Contact forces on a line: energy bounds for AABBC with masses 2 : 1 : 2

Particles on a continuous line, at zero total momentum, have H = Σpᵢ²/2mᵢ − Σgᵢⱼ δ(xᵢ − xⱼ), with ħ = 1, masses m_A = 2, m_B = 1 and m_C = 2, and couplings g_AA = 3, g_AB = 4, g_AC = 3, g_BB = 0 and g_BC = 3. Like particles are bosons. Bound the bottom E of the spectrum of AABBC, and test its stability.

Bounds given as decimals are rounded outwards (lower ones down, upper ones up), and decimal values of ε down. Percentages come from the printed numbers.

Pairs. If the kinetic energy is shared out as Σaᵢⱼpᵢⱼ², with pᵢⱼ conjugate to xᵢ − xⱼ, each attractive pair contributes at least −g²/4a. With μ the reduced mass, the naive a = 1/(8μ) drops the pairs' overall motion, and Hall and Post's a = (mᵢ + mⱼ)/(2μΣm) does not. Their optimized version also mixes spectators' momenta into each pᵢⱼ (particles are numbered alphabetically). Percentages are gaps to the best upper bound, relative to its size.
The attractive pairs AA, AB, AC and BC get a = (1/8, 3/16, 1/8, 3/16) and E ≥ −18 + 4 × (−64/3) + 2 × (−18) + 2 × (−12) = −490/3 (119%), or a = (1/4, 9/32, 1/4, 9/32) and E ≥ −9 + 4 × (−128/9) + 2 × (−9) + 2 × (−8) = −899/9 (34%). With p₁₂ = (p₁ − p₂)/2, p₁₃ = (p₁ − p₃)/2 + (13/86)p₂ + (19/86)p₄ + (7/43)p₅, p₁₅ = (p₁ − p₅)/2 + (1/62)p₂ + (1/31)(p₃ + p₄) and p₃₅ = (p₃ − p₅)/2 − (2/15)(p₁ + p₂) − (17/90)p₄, the shares can be a = (0.22186, 0.35216, 0.22789, 0.28170), rounded down, and E ≥ −91.30 (22%).

Orderings. Cut space into the orderings of the particles, and split each contact's g into shares y and y′ for the two orderings that meet there. In one ordering, give the particles numbers u that step up by y from left to right. Completing the squares |∂ᵢΨ + 2mᵢuᵢΨ|², with Σmu shifted to 0, absorbs those shares and leaves the energy ε = −2[Σmu² − (Σmu)²/Σm], so E ≥ min ε. One choice is y = g/2. Another is Barta's, 2mᵢuᵢ = −∂ᵢ ln ψ for ψ = exp(−Σκᵢⱼ|xᵢ − xⱼ|) with κ = μg, and then ε is ψ's local energy. Mirror images are counted together.
Here κ = 3 (AA), 8/3 (AB), 3 (AC), 0 (BB) and 2 (BC).
ordering | ε for y = g/2 | 2mu from ψ | its ε
AABBC | −58 | −34/3, −16/3, 10/3, 10/3, 10 | −226/3
AABCB | −343/4 | −34/3, −16/3, 10/3, 6, 22/3 | −242/3
AACBB | −45 | −34/3, −16/3, 2, 22/3, 22/3 | −94
ABABC | −515/4 | −34/3, −2, 0, 10/3, 10 | −194/3
ABACB | −95 | −34/3, −2, 0, 6, 22/3 | −70
ABBAC | −275/4 | −34/3, −2, −2, 16/3, 10 | −614/9
ABBCA | −219/4 | −34/3, −2, −2, 4, 34/3 | −650/9
ABCAB | −86 | −34/3, −2, 0, 6, 22/3 | −70
ABCBA | −107 | −34/3, −2, 0, 2, 34/3 | −614/9
ACABB | −219/4 | −34/3, −4, 2/3, 22/3, 22/3 | −90
ACBAB | −371/4 | −34/3, −4, 2, 6, 22/3 | −74
BAABC | −1423/16 | −22/3, −6, 0, 10/3, 10 | −598/9
BAACB | −967/16 | −22/3, −6, 0, 6, 22/3 | −646/9
BABAC | −443/4 | −22/3, −6, −2, 16/3, 10 | −70
BACAB | −67 | −22/3, −6, 0, 6, 22/3 | −646/9
BBAAC | −219/4 | −22/3, −22/3, −2/3, 16/3, 10 | −86
Halving is limited by ABABC, where u = (0, 2, 4, 6, 15/2) and E ≥ −2[369/2 − 31²/8] = −515/4 (73%). Barta's choice is limited by AACBB, and gives E ≥ −94 (26%).

Best shares. Maximizing min ε, with y + y′ ≥ g at each contact, is a convex problem, whose solution is rounded here. The last column compares its multipliers with the orderings' probabilities in the best one-term trial state shown below, each rounded so that they add up to 1.
ordering | y | ε | probability
AABBC | 1.5, 2.76, 0, 1.191 | −74.76 | 0.042 / 0.044
AABCB | 1.5, 2.538, 0.367, 1.809 | −74.78 | 0.065 / 0.060
AACBB | 1.5, 1.689, 2.633, 0 | −74.79 | 0.069 / 0.054
ABABC | 1.82, 1.24, 1.664, 1.017 | −74.80 | 0.048 / 0.055
ABACB | 1.648, 1.462, 1.461, 1.983 | −74.80 | 0.072 / 0.075
ABBAC | 2.033, 0, 2.336, 1.255 | −74.78 | 0.043 / 0.048
ABBCA | 2.081, 0, 1.96, 1.745 | −74.76 | 0.040 / 0.042
ABCAB | 1.713, 1.287, 1.539, 2.072 | −74.78 | 0.072 / 0.075
ABCBA | 1.928, 1.04, 1.04, 1.928 | −74.80 | 0.022 / 0.024
ACABB | 1.675, 1.311, 2.921, 0 | −74.78 | 0.071 / 0.059
ACBAB | 1.713, 1.713, 1.079, 1.919 | −74.77 | 0.066 / 0.065
BAABC | 2.18, 1.5, 1.956, 0.839 | −74.80 | 0.077 / 0.085
BAACB | 2.352, 1.5, 1.511, 2.161 | −74.77 | 0.111 / 0.115
BABAC | 1.967, 1.015, 2.044, 1.287 | −74.77 | 0.070 / 0.074
BACAB | 2.287, 1.489, 1.489, 2.287 | −74.77 | 0.056 / 0.058
BBAAC | 0, 2.985, 1.5, 1.325 | −74.77 | 0.076 / 0.067
So E ≥ −74.80, and with six decimals in y, E ≥ −74.78 (0.21%, 0.1 s).

Upper bounds. The state exp(−Σ c × gap between neighbours) is continuous if each rate c depends only on the two groups that the gap separates, and an ordering then has weight Π1/c, as does its mirror image.
Barta's ψ has c = 34/3 (A|ABBC), 22/3 (B|AABC), 10 (C|AABB), 50/3 (AA|BBC), 40/3 (AB|ABC), 46/3 (AC|ABB), 44/3 (BB|AAC) and 40/3 (BC|AAB), and the weighted mean of its ε gives E ≤ −74.37. A sum of six such terms gives −74.62 (10 s).

Result. The same method bounds the fragments, whose energies are the break-up thresholds. For the whole cluster, −74.78 ≤ E ≤ −74.62. The thresholds obey E(AABC) ≥ −45.38, E(AABB) ≥ −37.65, E(ABBC) ≥ −30.57 and E(AAB) + E(BC) ≥ −23.41, and the rest are no lower than the last, so AABBC is stable by at least 29.